Zero-point energy of ¹³⁹La³⁵Cl from local energies

The ¹Σ⁺ state of ¹³⁹La³⁵Cl, not rotating, is modelled in cm⁻¹ on the whole line by

H = −0.8689 d²/dx² + V, V = 33550y² − 1400y³ + 2000y⁴, y = 1 − e⁻ˣ < 1.

Here x = 1.2(r − 2.545) for a bond length r in Å, and the reduced mass 27.936 u gives the kinetic coefficient K = 0.8689. V was fitted to CCSD(T)/def2-TZVPP energies from 2.32 to 2.87 Å (rms error 0.5 cm⁻¹ about its unrounded minimum) and made to keep a single well outside that range; the rounded numbers define H.

Enclose the lowest eigenvalue E₀, and test the spectroscopic formulas for ¹³⁹La³⁵Cl against it. All claims are about this model, not about experiment.

Bounds, including any figure marked "at least", are rounded outwards (lower ones down, upper ones up). Slacks and percentages come from the printed numbers.

Expanding, V = 33550(x² − 1.042x³ + 0.7055x⁴ + …). Perturbation theory then gives levels Y₀₀ + ωₑ(v + ½) − ωₑxₑ(v + ½)², with ωₑ = 2√(0.8689·33550) = 341.4767635, ωₑxₑ = 0.8484281 and Dunham's constant Y₀₀ = 0.0236253.

A Morse curve D(y − η)² has levels (2v + 1)√(KD)(1 − η) − K(v + ½)². With D = 33311.5 and η = 3.5×10⁻⁵, V minus that curve is about −4.081×10⁻⁵ + 2.332y + 238.5y² − 1400y³ + 2000y⁴, which is at least −0.006 (lowest at y = −0.005). So

E₀ ≥ √(0.8689·33311.5)·0.999965 − 0.8689/4 − 0.006 ≥ 169.90.

For A = d/dx + W(y), H = K A†A + U with U = V − KW² + K(1 − y)dW/dy, so E₀ ≥ min U. A linear W repeats the Morse comparison. A term wy² in W would cancel the −1400y³ at w ≈ −4.10, and keeps U bounded below for |w| < √(2000/0.8689) = 48.0. Take

W = −0.52085 + 196.54y − 4.1y²,
U ≈ 170.5379 − 0.003721y − 10.43y² + 0.3436y³ + 1985y⁴.

U has minima 170.5243 at y = −0.051 and 170.5240 at y = 0.051, so E₀ ≥ 170.524. That removes 96% of the Morse bound's slack. It is still 0.026 under the best upper bound below, 170.5498028. In an uncertified grid solution the discarded K⟨A†A⟩ accounts for 1.0×10⁻⁵ cm⁻¹, and the rest is the mean of U above the bound.

From above, take φ = exp(−196.07x − 196.6e⁻ˣ). Integrating by parts, 393.2⟨yⁿ⁺¹⟩ = (1.06 − n)⟨yⁿ⟩ + n⟨yⁿ⁻¹⟩, so ⟨y⟩ = 0.002696, ⟨y²⟩ = 0.0025436464, ⟨y³⟩ = 7.6313×10⁻⁶ and ⟨y⁴⟩ = 1.9370×10⁻⁵. The kinetic energy is 0.8689·196.07/2, and

E₀ ≤ ⟨H⟩ ≈ 85.182612 + 85.339335 − 0.010684 + 0.038739, at most 170.55001.

The local energy Hφ/φ ≈ 170.582 + 10.25y − 34.34y² − 1400y³ + 2000y⁴ has variance σ² = 0.20970. Also V ≥ 33300y², which puts E₁ above 508.3. Temple's inequality, E₀ ≥ ⟨H⟩ − σ²/(E₁ − ⟨H⟩), then lowers ⟨H⟩ by 0.20970/(508.3 − 170.55001) ≈ 0.000621, to E₀ ≥ 170.54938.

Now multiply φ by a polynomial F(y). Any positive ψ gives Barta's bound E₀ ≥ min Hψ/ψ, which is the factorization with W = −ψ′/ψ; a linear program chooses F for it. Temple's bound uses the F of lowest energy (Ritz's). Each slack is the distance below 170.5498028, relative to the anharmonic shift |E₀ − ωₑ/2| = 0.189.

degree ≤ | Barta | slack | Temple | slack | Ritz (upper) | time
0 | 115.70 | 29000% | 170.54938 | 0.22% | 170.55001 | 200 ms
2 | 169.26 | 682% | 170.54938 | 0.22% | 170.55000 | 400 ms
4 | 170.529 | 11% | 170.5498027 | 5.3×10⁻⁵% | 170.5498028 | 500 ms
6 | 170.549756 | 0.025% | 170.5498027 | 5.3×10⁻⁵% | 170.5498028 | 0.96 s
8 | 170.5498009 | 0.0010% | 170.5498027 | 5.3×10⁻⁵% | 170.5498028 | 1.1 s

Barta's certificate for degree ≤ 4 is F = 1 − 0.0092y + 0.025y² + 1.38y³ + 0.72y⁴. Its local energy dips to 912 at y = −1.287, 170.5295 at y = −0.049 and 170.5298 at y = 0.049, while φ has an rms width of 0.050 in y. Sturm's theorem shows that neither F nor (H − 170.529)(Fφ)/φ has a root with y ≤ 1.

Barta's bound passes Temple's for φ alone at degree 6. For ¹³⁹La³⁵Cl the best enclosure is 170.5498027 ≤ E₀ ≤ 170.5498028 cm⁻¹. Hence ωₑ/2 = 170.738 is too high by at least 0.18, ωₑ/2 − ωₑxₑ/4 = 170.5263 is too low by at least 0.023 and ωₑ/2 − ωₑxₑ/4 + Y₀₀ = 170.5499000 is too high by at least 9.7×10⁻⁵.

Gaps and ratios use the printed bounds unless stated. Intermediate decimals and uncertified values are each rounded from full precision. The final lower bound is the table's at degree 4, and the worked certificates are lower rungs.